Weighted cluster bounds for the Hubbard model on the two-leg ladder at n = 1

Spin-½ electrons move on an infinite one-dimensional lattice with sites A and B in each cell. Each cell's bonds, with the far end's cell offset in brackets, are of two types:
  α (legs): A–A(1), B–B(1), with t = 1
  β (rungs): A–B, with t = 0.7
Each site has three bonds.

  H = −Σ_bonds t T_ij + Σ_sites (U/2) q_i²,

with T_ij = Σ_σ (c†_iσ c_jσ + h.c.) and q_i = n_i − 1. Here U = 4. There is n = 1 electron per site, and e is the ground-state energy per site. How well do clusters of 2 to 8 sites, and stars, bound e from below?

Bounds are rounded outwards (lower ones down, upper ones up), and levels are rounded down unless marked “about”. Unless stated otherwise, gaps and percentages come from the printed numbers.

Single bonds. Sharing each site's terms equally among its bonds writes H as a sum of two-site operators h.
  α, 2 per cell: h = −T_12 + (2/3)(q_1² + q_2²). Its covalent and even ionic singlets form [[0, −2], [−2, 4/3]]. With N = 0 to 4 electrons the lowest levels are 4/3, −1/3, 2/3 − (2/3)√10 ≥ −1.4416, −1/3 and 4/3.
  β, 1 per cell: h = −0.7 T_12 + (2/3)(q_1² + q_2²). Its covalent and even ionic singlets form [[0, −1.4], [−1.4, 4/3]]. The levels are 4/3, −1/30, 2/3 − (1/15)√541 ≥ −0.8840, −1/30 and 4/3.
The minima add, so e ≥ [2 × (−1.4416) − 0.884]/2 = −1.8836.

Stars. Give each site its own terms and half of each of its bonds. Its neighbours then enter through a single orbital 2, with hopping ½√(Σt²).
  Σt² = 2 × 1² + 0.7², so h = −√0.6225 T_12 + 2 q_1², with lowest levels 2, 1 − 0.05√649 ≥ −0.2738, 1 − 0.1√349 ≥ −0.8682, 1 − 0.05√649 ≥ −0.2738 and 2 for N = 0 to 4.
So e ≥ 2 × (−0.8682)/2 = −0.8682.

Upper bounds come from trial states. Uncorrelated sites, filled at random so as to minimize just the on-site terms, have energy 0. A Hartree–Fock state in a doubled cell (local spins up to 0.38, hardly any net spin) gives e ≤ −0.5486. Matrix-product states of bond dimension 16, 40 and 100 give e ≤ −0.6128, −0.6276 and −0.6316. A gap is the distance from a lower bound to −0.6316, relative to the energy 0.6316 gained over the uncorrelated sites.

Anderson's clusters. Averaging a ground state over the lattice's symmetries keeps its energy and gives equivalent terms equal means. All sites are equivalent. So if a cluster operator h has the same total coefficient, for each type of term, as one cell of H, then 2e = ⟨h⟩, which is at least the lowest level λ of h over all sectors of particle number and Sᶻ. Particle–hole symmetry makes a chemical potential unnecessary. A cluster's means refer to the lowest state of h, or to a mixture if there are several. The table gives the lower bound on e when each total is shared equally, and when the shares are optimized. Sites are named by position, so B1 is site B of cell 1.
row | sites | shape | bonds | largest sector | equal weights | optimized | gap | seconds
(a) | A0 B0 A1 | path | 1α 1β | 9 | −1.5125 | −1.3319 | 111% | <0.1
(b) | A0 B0 A1 B1 | 4-ring | 2α 2β | 36 | −1.2423 | −1.2423 | 97% | <0.1
(c) | A0 A1 B1 A2 | star | 2α 1β | 36 | −1.0332 | −0.8637 | 37% | <0.1
(d) | A0 B0 A1 B1 A2 | 4-ring, one dangling site | 3α 2β | 100 | −0.9748 | −0.8388 | 33% | 0.2
(e) | A0 B0 A1 B1 A2 B2 | two 4-rings | 4α 3β | 400 | −0.8960 | −0.8134 | 29% | 0.3
(f) | A0 B0 A1 B1 A2 B2 A3 | two 4-rings, one dangling site | 5α 3β | 1225 | −0.8458 | −0.7559 | 20% | 2
(g) | A0 B0 A1 B1 A2 B2 A3 B3 | three 4-rings | 6α 4β | 4900 | −0.8063 | −0.7185 | 14% | 4
Optimized, (f) with 7 sites beats every equal-weight row. At equal size, optimized (c) beats (b) despite having fewer bonds.

Number the sites as listed, from 1. Row (a) has bonds α 13, β 12. Its optimized weights round to
  h = −2 T_13 − 0.7 T_12 + 2.75 q_1² − 0.01 q_2² + 1.26 q_3².
With 0, 1, 2, … electrons the lowest levels are about 4.00, −0.22, −2.662, −2.664, −2.662, −0.22, 4.00. The proved minimum gives e ≥ −2.6644/2 = −1.3322. A separate certificate, not shown, has less rounded coefficients, and its own minimum over all particle numbers gives −1.3319.

Row (d) has bonds α 13 24 35, β 12 34. Its optimized weights round to
  h = −1.03 T_13 − 0.09 T_24 − 0.88 T_35 − 0.15 T_12 − 0.55 T_34 + 0.51 q_1² + 0.13 q_2² + 3.05 q_3² − 0.03 q_4² + 0.34 q_5².
The levels are about 4.00, 0.30, −1.19, −1.50, −1.666, −1.678, −1.666, −1.50, −1.19, 0.30, 4.00. The proved minimum gives e ≥ −1.6776/2 = −0.8388.

Row (e) has bonds α 13 24 35 46, β 12 34 56. Its optimized weights round to
  h = −2(T_13 + T_24 + T_35 + T_46)/4 − 0.14(T_12 + T_56)/2 − 0.56 T_34 + 0.86(q_1² + q_2² + q_5² + q_6²)/4 + 3.14(q_3² + q_4²)/2.
The levels are about 4.00, 1.63, −0.13, −0.77, −1.31, −1.50, −1.627, −1.50, −1.31, −0.77, −0.13, 1.63, 4.00. The proved minimum gives e ≥ −1.6267/2 ≥ −0.8134.

Row (g) has bonds α 13 24 35 46 57 68, β 12 34 56 78. In its certificate, h is the sum over rows of the coefficient times the average of the operators.
operators | equal share | mean at equal shares (uncertified) | optimized coefficient, rounded
T_ij on α bonds, total −2:
  T_13, T_24, T_57, T_68 | 2/3 | 1.35 | −1.02
  T_35, T_46 | 1/3 | 0.84 | −0.98
T_ij on β bonds, total −0.7:
  T_12, T_78 | 1/2 | 0.25 | −0.13
  T_34, T_56 | 1/2 | 0.16 | −0.57
q_i², total 4:
  q_1², q_2², q_7², q_8² | 1/2 | 0.19 | 0.21
  q_3², q_4², q_5², q_6² | 1/2 | 0.25 | 3.79
The levels are about 4.00, 2.24, 0.71, −0.18, −0.93, −1.15, −1.35, −1.395, −1.437, −1.395, −1.35, −1.15, −0.93, −0.18, 0.71, 2.24, 4.00. The proved minimum gives e ≥ −1.4370/2 = −0.7185. Equal weights let ⟨T_13⟩ exceed ⟨T_35⟩ by 0.51, and the optimum brings both to about 1.09.

Reweighting (g) gains 0.0878, or 50% of its gap at equal weights. By the unrounded bounds of separate runs, reweighting only T_ij gives 21% of that gain and only q_i² gives 21%.

The gap 0.0869 of (g) splits among the terms of H by the difference of their uncertified means:
term | coefficient per site | mean in the bound | in the best trial state | part of the gap
T_ij on α bonds | −1 | 1.0885 | 0.9174 | 0.171
T_ij on β bonds | −0.35 | 0.2923 | 0.3925 | −0.035
q_i² | 2 | 0.2362 | 0.2116 | −0.049

Result: −0.7185 ≤ e ≤ −0.6316, a gap of 14%. The lower bound comes from row (g), as worked above. The best mean-field energy found, −0.5486, is too high by 0.0830 to 0.1699.